H at 0.5 bohr from a dielectric: finding a lower bound with a short, complete proof

An electron is kept in z > 0 by a hard wall, and is at distance b from a nucleus B of charge 1, fixed on the z axis at z = 0.5. Its distance from B's mirror image A is a. The medium behind the wall gives each charge an image of −0.5 times that charge. E is the ground-state energy. In atomic units, without the constant Coulomb energy between A and B,
  H = −∇²/2 + V, with V = 1/(2a) − 1/b − 1/(8z).
A large variational calculation gives a computed E, which guides the searches but is not used in the proofs. The task is to prove a lower bound without a basis set, and to find an upper bound.

Use the prolate spheroidal coordinates λ = a + b and μ = a − b, and let p = λ² − μ², so that λ ≥ 1, 0 ≤ μ ≤ 1 and V = −1/(4λμ) − λ/p − 3μ/p. The lowest state is unique and has no nodes, so it is a function of λ and μ. With Δ = ∇²,
  |∇λ|² = 4(λ² − 1)/p, |∇μ|² = 4(1 − μ²)/p, ∇λ·∇μ = 0, Δλ = 8λ/p, Δμ = −8μ/p.

The local energy of φ = exp(−S) is
  W = Hφ/φ = V + ΔS/2 − |∇S|²/2.
For any state ψ of this form, integration by parts gives ⟨ψ|H − W|ψ⟩ = ∫|∇ψ − ψ∇φ/φ|²/2 ≥ 0, so E ≥ inf W (Barta's inequality). Here S must be finite inside the region. It may have cusps, but no kink across a surface, which would add a delta function to W. To be checked by hand, the proof must be short, so allow at most 25 terms in the numerator of W minus a constant, as one fraction in λ and μ. Limits are for ε → 0⁺. Proved bounds are rounded outwards, the window comes from the printed bounds, and its percentage is rounded up.

A beam search adds simple terms to S one at a time, within that limit, with constants sized from the variational calculation. At each step it keeps up to three forms of S, judged by their gap to the computed E and the length of the numerator, and in all it tries about 120. The steps below retrace the start of the winning form, and show in hindsight that all but the last fall short of the final bound. Each new term is compared with others that are picked afterwards, from those that do clearly worse, or from the best few of those that are too long for the search.

Start with S = αλ + βμ + γ ln(λμ), for which
  W = −2γ(λ² − 1)/(λ²p) − 2γ(1 − μ²)/(μ²p) − 1/(4λμ) + (4α − 1)λ/p − (4β + 3)μ/p − 2(γ/λ + α)²(λ² − 1)/p − 2(1 − μ²)(γ/μ + β)²/p.
A search over simple configurations finds a few that bound inf W from above.
  At λ = 1, μ = 1 − ε (at B), εW tends to C₁ = 2α − 2β − 2, which must not be negative.
  At λ = 1/ε + 1, μ = 1 (far away, on the axis), W tends to W₁ = −2α².
  At λ = 1, μ = 0.5 (between A and B, 0.25 from B), W is W₂ = −2β² − 8βγ − 8γ² + 16α/3 − 8β/3 − 8γ − 23/6.
So inf W ≤ 4W₁/5 + W₂/5 + 2C₁/15 = −8α²/5 − 2β²/5 − 8βγ/5 − 8γ²/5 + 4α/3 − 4β/5 − 8γ/5 − 31/30 = −16/45 − (12α − 5)²/90 − 2(β + 2γ + 1)²/5. Whatever the coefficients, that is at most −0.35.

Some candidates for a term δf, with all the coefficients optimized (computed):
  f | terms in the numerator | best δ | inf W
  μ³ | 14 | 0.063 | −0.37
  ln(5 + λ − μ) | 29 | 2.7 | −0.20
  ln(λ) | 11 | 0.55 | −0.13
  μ³/λ | 20 | 0.042 | −0.39
  ln(λ² + μ²) | 27 | 0.18 | −0.21
The winning form has f = ln(λ), for which Δf = 4(1/λ² + 1)/p, so that S = αλ + βμ + γ ln(λμ) + δ ln(λ).
The winning form has three more terms, λμ, λμ² and 1/λ, which raise inf W to about −0.1044 (computed). But no short proof is found beyond this step, so stop here.
This step's optimum has α ≈ 0.200, β ≈ −0.246, γ ≈ −0.730 and δ ≈ 0.554. To leave room to round the coefficients, aim for E ≥ −0.14. The best bound proved along the way is E ≥ −0.11, with S = 9λ/50 − 17μ/100 − 24 ln(λμ)/25 + 63 ln(λ)/100 + 3λμ/50 − λμ²/50, but its proof is not short enough to check by hand.

Round the coefficients to fractions one at a time, optimizing the rest again. Repeat with larger denominators, and keep the shortest proof found. With S = λ/5 − 4μ/15 − 7 ln(λμ)/10 + 8 ln(λ)/15,
  ∂S/∂λ = 1/5 − 1/(6λ)
  ∂S/∂μ = −7/(10μ) − 4/15
  ΔS = −2(5/λ² − 21/μ² − 16 − 12λ − 16μ)/(15p)
Multiply W + 0.14 by D = 900λ²μ²(λ² − μ²), which is positive, one part at a time:
  D(V + 0.14) = −225λ³μ + 225λμ³ − 900λ³μ² − 2700λ²μ³ + 126λ⁴μ² − 126λ²μ⁴
  DΔS/2 = 1260λ² − 300μ² + 960λ²μ² + 720λ³μ² + 960λ²μ³
  D|∇S|²/2 = 2μ²(6λ − 5)²(λ² − 1) + 2λ²(1 − μ²)(21 + 8μ)²
    = 882λ² − 50μ² + 672λ²μ + 120λμ² − 776λ²μ² − 120λ³μ² − 672λ²μ³ + 72λ⁴μ² − 128λ²μ⁴
  N = D(W + 0.14) = 378λ² − 250μ² − 672λ²μ − 120λμ² − 225λ³μ + 1736λ²μ² + 225λμ³ − 60λ³μ² − 1068λ²μ³ + 54λ⁴μ² + 2λ²μ⁴
W is lowest near λ = 2.5, μ = 1, so try simple squares, including some that are small there, along with factors that can't be negative in any configuration, and choose among them by linear programming:
  N = 383λ²(1 − 3μ)²(1 − μ)/4 + 45(5 − 2λμ)²(λ² − μ²)/4 + 15μ²(5 − 2λ)²(λ − 1)²/8 + 3μ²(5 − 2λ)²(λ² − 1)/8 + 5μ²(5 + 2λ)(λ − 1)/4 + λ²(1 − μ)²(3 + 188μ²)/4 + λ²(1 + 449μ²)(1 − μ)/4
In the final forms, every term is a product of squares and of factors that are nonnegative in the allowed ranges, so W ≥ −0.14 everywhere, and E ≥ −0.14.

For an upper bound, try ψ = P exp(−S), with S = αλ and P equal to (λμ) times a polynomial. With the parameters optimized (computed), a constant polynomial gives −0.0973.
For one more term in it, 10 candidates are tried. The best, and a few of those that do clearly worse, would give:
  μ³: −0.0973
  λ²μ²: −0.0973
  λ³: −0.0998
  μ²: −0.0973
  λ²: −0.0987
Keep λ³.

Take S = 2λ/5 and P = λμ(924 + λ³). By the variational principle E ≤ ⟨WP² + |∇P|²/2⟩/⟨P²⟩, where ⟨X⟩ is the mean of X with weight exp(−2S). Here
  W = V + ΔS/2 − |∇S|²/2 = (0.04(8 + 15λ − 75μ − 8λ²) − 0.25p/(λμ))/p
  P² = 853776λ²μ² + 1848λ⁵μ² + λ⁸μ²
  |∇P|²/2 = 2(853776λ² − 853776μ² + 1848λ⁵ − 7392λ³μ² + 5544λ⁵μ² + λ⁸ − 16λ⁶μ² + 15λ⁸μ²)/p
The volume element is proportional to λ² − μ², with μ from 0 to 1 and λ from 1 to ∞. Every integrand is then a polynomial times exp(−kλ), and the integrals Aₙ of λⁿ exp(−kλ) obey Aₙ = A₀ + nAₙ₋₁/k.
With the exact means, ⟨P²⟩ ≈ 14870000 and ⟨WP² + |∇P|²/2⟩ ≈ −1477000, which proves E ≤ −0.0993.

Together, −0.14 ≤ E ≤ −0.0993, a window of 0.0407. The continuum starts at −0.0078125, so the state is bound, and the window is at most 45% of its binding energy.